Heisenberg triangular prism of six spins with a staggered mode

With Pauli matrices X, Y, Z, and no cut-off on the quanta, whose energy is the unit,
H = h + a†a + gV(a + a†), g = 0.3,
h = Z₁ + Z₂ + Z₃ + Z₄ + Z₅ + Z₆ + 0.5(X₁X₂ + Y₁Y₂ + Z₁Z₂ + X₁X₃ + Y₁Y₃ + Z₁Z₃ + X₁X₄ + Y₁Y₄ + Z₁Z₄ + X₂X₃ + Y₂Y₃ + Z₂Z₃ + X₂X₅ + Y₂Y₅ + Z₂Z₅ + X₃X₆ + Y₃Y₆ + Z₃Z₆ + X₄X₅ + Y₄Y₅ + Z₄Z₅ + X₄X₆ + Y₄Y₆ + Z₄Z₆ + X₅X₆ + Y₅Y₆ + Z₅Z₆),
V = Z₁ − Z₂ − Z₃ − Z₄ + Z₅ + Z₆.
Enclose the lowest energy E.

Bounds are rounded outwards (lower ones down, upper ones up). Gaps come from the printed numbers.

h has the lowest level −6.1056. With |A|² = A†A, dropping |a + gV|² leaves h − 0.09V² ≥ −7.705, where
V² = 6 − 2(Z₁Z₂ + Z₁Z₃ + Z₁Z₄ − Z₁Z₅ − Z₁Z₆ − Z₂Z₃ − Z₂Z₄ + Z₂Z₅ + Z₂Z₆ − Z₃Z₄ + Z₃Z₅ + Z₃Z₆ + Z₄Z₅ + Z₄Z₆ − Z₅Z₆).
The bound ignores the commutators
C = [h, V] = 2i(X₁Y₂ − Y₁X₂ + X₁Y₃ − Y₁X₃ + X₁Y₄ − Y₁X₄ − X₂Y₅ + Y₂X₅ − X₃Y₆ + Y₃X₆ − X₄Y₅ + Y₄X₅ − X₄Y₆ + Y₄X₆),
D = [V, C] = −8(X₁X₂ + Y₁Y₂ + X₁X₃ + Y₁Y₃ + X₁X₄ + Y₁Y₄ + X₂X₅ + Y₂Y₅ + X₃X₆ + Y₃Y₆ + X₄X₅ + Y₄Y₅ + X₄X₆ + Y₄Y₆),
C†C = 56 − 8(Z₁Z₂ + Z₁Z₃ + Z₁Z₄ − X₂X₃ − Y₂Y₃ + Z₂Z₅ + Z₃Z₆ + Z₄Z₅ + Z₄Z₆ − X₅X₆ − Y₅Y₆) + 16(X₁X₅ + Y₁Y₅ + X₁X₆ + Y₁Y₆ + X₂X₄ + Y₂Y₄ + X₃X₄ + Y₃Y₄) − 8(X₁X₂Y₃Y₅ − X₁Y₂Y₃X₅ − Y₁X₂X₃Y₅ + Y₁Y₂X₃X₅ + X₁Y₂X₃Y₆ − X₁Y₂Y₃X₆ − Y₁X₂X₃Y₆ + Y₁X₂Y₃X₆ + X₁X₂Y₄Y₅ + X₁Y₂X₄Y₅ + Y₁X₂Y₄X₅ + Y₁Y₂X₄X₅ + X₁Y₂X₄Y₆ − X₁Y₂Y₄X₆ − Y₁X₂X₄Y₆ + Y₁X₂Y₄X₆ + X₁Y₃X₄Y₅ − X₁Y₃Y₄X₅ − Y₁X₃X₄Y₅ + Y₁X₃Y₄X₅ + X₁X₃Y₄Y₆ + X₁Y₃X₄Y₆ + Y₁X₃Y₄X₆ + Y₁Y₃X₄X₆ − X₂X₃Y₅Y₆ + X₂Y₃Y₅X₆ + Y₂X₃X₅Y₆ − Y₂Y₃X₅X₆ − X₂X₄Y₅Y₆ + X₂Y₄Y₅X₆ + Y₂X₄X₅Y₆ − Y₂Y₄X₅X₆ − X₃X₄Y₅Y₆ + X₃Y₄X₅Y₆ + Y₃X₄Y₅X₆ − Y₃Y₄X₅X₆) + 16(X₁Y₂Y₄X₅ + Y₁X₂X₄Y₅ + X₁Y₃Y₄X₆ + Y₁X₃X₄Y₆).

Eigenstates have ⟨[H, Va]⟩ = ⟨(C − V)a − gV²⟩ = 0. Adding cg times this and its adjoint turns the square into |a + g(1 − c)V − gcC|², and leaves h − g²[(1 + c²)V² − c(1 − c)D + c²C†C]. Its lowest level, a lower bound on E for any c, is at least −7.346 at c = 0.1, −7.257 at 0.15, −7.228 at 0.2, −7.535 at 0.25 and −8.073 at 0.3 (near the best of eleven values tried, 20 ms in all). For c = 0.2 the operator is
h − 0.0936V² + 0.0144D − 0.0036C†C.

The adiabatic bound works with the coordinate q = (a + a†)/2 instead. The zero-point energy of an oscillator of frequency κ gives a†a ≥ (1 − κ²)q² − (1 − κ)/2, and what is left can be minimized at each q. The lowest level of h + 0.6qV is concave in q, so it lies above its chords, and its slope is at most 3.6 in size. At q = 0, ±0.4, …, ±2.4 it is at least −6.106, −6.548, −7.3, −8.273, −9.46, −10.724, −12.033. With κ = 0.1 the worst piece is −4.712 − 2.9675q + 0.99q² − 0.45, at q ≈ 1.499, so E ≥ −7.386. A finer and wider grid gives −7.379 at κ = 0.1, and a coherent state at q = 1.5 gives E ≤ −6.904.

Ritz gives −6.484 with 1 quantum, −6.657 with 2, −6.877 with 4 and −6.9942 with 8. From below, E ≥ x if every 64×64 pivot Fₙ = h + n − x − (n + 1)g²VFₙ₊₁⁻¹V is positive, where a completed square shows Fₙ ≥ n/2 for large n. With that and Ritz at 27 quanta, E is in [−6.9981729, −6.9981728] (0.1 s). Relative to the shift from h's level (≈ 0.893) the gaps are 79% (square), 26% (commutator) and 43% (adiabatic).

uncertified means | h | V² | D | C†C
lowest level at c = 0 | −5.62 | 23.18 | 53.41 | 45.84
at c = 0.2 | −5.27 | 26.34 | 46.04 | 43.51
Ritz state, with ⟨a†a⟩ ≈ 1.9 | −4.83 | 26.80 | 39.44 | 99.64

As g varies, with the lower bounds on the left:
g | square | commutator (c) | adiabatic (κ) | E | coherent state
0.075 | −6.179 | −6.146 (0.2) | −6.161 (0.9) | [−6.129, −6.128] | −6.105
0.15 | −6.416 | −6.280 (0.2) | −6.350 (0.6) | [−6.210, −6.209] | −6.105
0.225 | −6.885 | −6.571 (0.2) | −6.676 (0.35) | [−6.409, −6.408] | −6.281
0.3 | −7.705 | −7.228 (0.2) | −7.379 (0.1) | [−6.999, −6.998] | −6.904
0.45 | −10.850 | −10.514 (0.1) | −10.880 (0.05) | [−10.404, −10.403] | −10.387
0.6 | −16.073 | −15.876 (0.05) | −16.321 (0) | [−15.827, −15.826] | −15.817